Partition function of an Ising spin glass on the cuboctahedron

Spins σ = ±1 on sites a to l have H = −ΣJσσ′ over 24 bonds.
J = 1: de, dg, el, fg, gk, gl, hk, ik
J = −1: ab, ac, ad, ae, bc, bf, bh, ci, cj, df, ej, fh, hi, ij, jl, kl
Bound ln Z at kT = 2.

Bounds are rounded outwards (lower ones down, upper ones up), and the gaps between them come from the printed numbers.

As a trial state, keep only the tree ac, ae, bh, ci, de, df, ej, el, gl, hi, ik. Correlations multiply along it, with t = tanh(1/2) = 0.4621, so the other bonds' J⟨σσ⟩ are: ab via cih, −t⁴; ad via e, t²; bc via hi, t³; bf via hicaed, −t⁷; cj via ae, t³; dg via el, t³; fg via del, −t⁴; fh via deaci, t⁶; gk via leaci, −t⁶; hk via i, −t²; ij via cae, −t⁴; jl via e, t²; kl via icae, t⁵. Gibbs–Bogoliubov adds (t² + 3t³ − 3t⁴ + t⁵ − t⁷)/T to 12 ln 2 + 11 ln cosh(1/2), so ln Z ≥ 9.833. Retuning the tree's correlations gives 10.085, with el moving most, to 0.79.

If a random tree contains each bond with probability ρ, then H is the mean of tree models with couplings J/ρ, and convexity bounds ln Z from above. With the three trees
ac, ad, ae, bc, bh, cj, df, el, gl, ik, kl
ac, ad, bf, dg, ej, fg, fh, gk, hi, ij, kl
ab, ae, bf, ci, cj, de, el, gk, hi, hk, jl
equally likely, ln Z ≤ 12 ln 2 + 5 ln cosh(3/2) + 6 ln cosh(3/4) ≤ 14.145. Over all 331,776 spanning trees, ρ is the effective resistance: 11/24 on every bond. That gives 13.870.

Any n sites can hold Σρ ≤ n − 1, and within that limit the best ρ evens out |J|/ρ. The densest part is the whole graph, with Σ|J| = 24 for eleven tree bonds. So ln Z ≤ 12 ln 2 + 11 ln cosh(12/11) ≤ 13.870, whatever the signs.

Splitting Z by the relative signs of some spins merges them into one, which feels the sum of their fields. Each line bounds one branch's ln Z with its own best ρ, after any constant ΣJσσ′/T among the merged spins.
f = k: field −b − d + 2g + i − l; 11 ln 2 + 9 ln cosh(10/9) + ln cosh(1) ≤ 12.7461
f = −k: field −b − d − 2h − i + l; 11 ln 2 + 9 ln cosh(10/9) + ln cosh(1) ≤ 12.7461
f = k = g: field −b + i; 1 + 10 ln 2 + 9 ln cosh(8/9) ≤ 11.099
f = k = −g: field −b − 2d + i − 2l; −1 + 10 ln 2 + 8 ln cosh(9/8) + ln cosh(1) ≤ 10.622
f = −k = g: field −b − 2h − i + 2l; 10 ln 2 + 8 ln cosh(9/8) + ln cosh(1) ≤ 11.622
f = −k = −g: field −b − 2d − 2h − i; 10 ln 2 + 8 ln cosh(9/8) + ln cosh(1) ≤ 11.622
f = k = g = h: field −2b; 1 + 9 ln 2 + ln cosh(1) + 7 ln cosh(6/7) ≤ 9.9793
f = k = g = −h: field 2i; 1 + 9 ln 2 + ln cosh(1) + 7 ln cosh(6/7) ≤ 9.9793
f = k = −g = h: field −2b − 2d − 2l; −1 + 9 ln 2 + 7 ln cosh(8/7) + ln cosh(1) ≤ 9.4981
f = k = −g = −h: field −2d + 2i − 2l; −1 + 9 ln 2 + 7 ln cosh(8/7) + ln cosh(1) ≤ 9.4981
f = −k = g = h: field −2b − 2i + 2l; −1 + 9 ln 2 + 7 ln cosh(8/7) + ln cosh(1) ≤ 9.4981
f = −k = g = −h: field 2l; 1 + 9 ln 2 + ln cosh(1) + 7 ln cosh(6/7) ≤ 9.9793
f = −k = −g = h: field −2b − 2d − 2i; −1 + 9 ln 2 + 7 ln cosh(8/7) + ln cosh(1) ≤ 9.4981
f = −k = −g = −h: field −2d; 1 + 9 ln 2 + ln cosh(1) + 7 ln cosh(6/7) ≤ 9.9793
The table sums Z over these branches and those of further splits, giving each its own retuned tree for the lower bound. The spins are picked greedily for the upper bound, in an untimed search. Gaps are relative to ln Z − 12 ln 2, which by enumeration is 2.504.
spins merged | ln Z ≥ | ln Z ≤ | gap | time
fk | 9.955 | 13.440 | 139% | 0.1 s
fkg | 10.329 | 12.708 | 95% | 0.2 s
fkgh | 10.532 | 11.847 | 53% | 0.4 s
fkghj | 10.592 | 11.915 | 53% | 0.6 s
fkghji | 10.661 | 11.503 | 34% | 1 s
fkghjia | 10.730 | 11.269 | 22% | 2 s
fkghjiab | 10.780 | 10.957 | 7.1% | 3 s

Of eight rings of 3 bonds, abc, bfh, cij, dfg, gkl and hik are frustrated; of six rings of 4 bonds, fgkh and ijlk are frustrated. Enumeration gives the levels −12 (×56), −8 (×336), −4 (×1048), 0 (×1328), … and ln Z = 10.822. Bethe's choice ρ = 1 gives 11.201, which the bounds already show to be too high. At other temperatures, without branching, ln Z is bounded as follows.
T | tree ≥ | exact | reweighted ≤
8 | 8.40 | 8.50 | 8.73
4 | 8.69 | 9.01 | 9.88
1 | 15.18 | 16.14 | 24.84
1/2 | 26.81 | 28.03 | 48.70